Barta's bound for the XY model on a polyhedron of 6 triangles and 5 hexagons

For 15 spins 1/2, H = Σ (−SᵢˣSⱼˣ − SᵢʸSⱼʸ) over 24 bonds: the path 1–2–…–15, 1–3, 1–15, 2–11, 3–5, 4–9, 6–14, 7–14, 8–10, 10–12, 13–15. Bound the lowest energy E with total Sᶻ = 1/2, and the step from E to the lowest energy with Sᶻ = 3/2.

Bounds are rounded outwards (lower ones down, upper ones up) unless marked “about”, and the stars' minima are rounded down. Errors and the step's range come from the printed bounds.

Every exchange element is −1/2, though the graph has odd loops, so E ≥ min Hψ/ψ for any ψ > 0 on the 6435 configurations with 7 spins down. If a counts antiparallel bonds, ψ = 1 has Hψ/ψ = −0.5a. As a is at most 18 and averages 24×2×7×8/(15×14) = 64/5, −9 ≤ E ≤ −6.400.

Take ψ = tᵃ with t = 1.15. Exchanging an antiparallel bond's spins adds −½t^(the change in a) to the diagonal energy. The worst configuration at each a:
a | configurations | down spins of the worst | Hψ/ψ
18 | 48 | {1,2,4,6,8,10,13} | −½(3 + 6t⁻¹ + 6t⁻² + 2t⁻³ + t⁻⁴) ≥ −7.321
17 | 204 | {1,4,5,7,8,11,13} | −½(2t + 4 + 4t⁻¹ + 6t⁻² + t⁻³) ≥ −7.487
16 | 471 | {1,3,4,7,10,12,14} | −½(2t + 8 + 6t⁻¹) ≥ −7.759
15 | 816 | {1,3,4,6,7,10,12} | −½(2t² + 3t + 4 + 4t⁻¹ + 2t⁻²) ≥ −7.543
14 | 1116 | {1,3,4,7,8,12,13} | −½(2t² + 6t + 6) ≥ −7.773
13 | 1080 | {1,3,5,6,8,10,12} | −½(t³ + 3t² + 4t + 5) ≥ −7.545
12 | 870 | {1,2,3,7,8,12,13} | −½(2t³ + 4t² + 4t + 2) ≥ −7.466
11 | 768 | {1,2,3,7,8,10,12} | −½(t⁴ + 3t³ + 3t² + t + 1 + t⁻¹ + t⁻²) ≥ −7.028
10 | 564 | {1,2,3,7,8,11,12} | −½(t⁴ + 3t³ + 3t² + t + 2t⁻¹) ≥ −6.585
9 | 228 | {1,2,3,7,8,9,10} | −½(t⁴ + 3t³ + 3t² + 2t) ≥ −6.290
8 | 162 | {1,2,3,5,6,7,8} | −½(2t⁴ + 4t³ + 2t²) ≥ −6.114
7 | 72 | {1,3,4,5,8,9,10} | −½(2t⁴ + 3t³ + t² + 1) ≥ −5.192
6 | 36 | {1…7} | −½(3t⁴ + t³ + t² + t) ≥ −4.621
So E ≥ −7.773. Raising t worsens the row a = 14, and lowering it a = 16. Numerically, those values of a hold 20% and 19% of the true state's weight.

For comparison, a star of d bonds with Sᶻ = m has its lowest level at −Δ/4 − ½√((d+1)²/4 + (Δ² − 1)m²) if |m| ≤ (d − 1)/2, where Δ = 0 is the zz coupling. Its polarized states, at Δd/4, lie higher. H is half the sum of the stars of 3 and 4 bonds around every site, with the minima −4/4 and −½√(2.5² − 1×0.5²), so E ≥ ½(−12×1 − 3×1.225) = −7.8375.

The eigenvector certifies −6.96316 ≤ E ≤ −6.96315. Barta's and Rayleigh's bounds, each optimized, with parameters counted after symmetry and errors relative to that upper end:
  tᵃ (1 parameter): −7.762 (11%) and −6.905 (0.84%)
  a factor per bond and site (4 parameters): −7.643 (9.8%) and −6.914 (0.71%)
  + pairs at distance 2 (8 parameters, 0.1 s): −7.174 (3.0%) and −6.9581 (0.073%)
  + all pairs (12 parameters, 0.1 s): −7.025 (0.89%) and −6.96253 (0.0089%)
Rayleigh's best t is about 1.223, and at its unrounded value Barta's bound is about −8.3.

With 6 spins down, such functions give [−6.819, −6.7011]. So by them alone the step lies between −6.819 + 6.96253 = 0.14353 and −6.7011 + 7.025 = 0.3239. That sector's eigenvector certifies [−6.70336, −6.70335], and the two eigenvectors narrow the difference to [0.25979, 0.25981].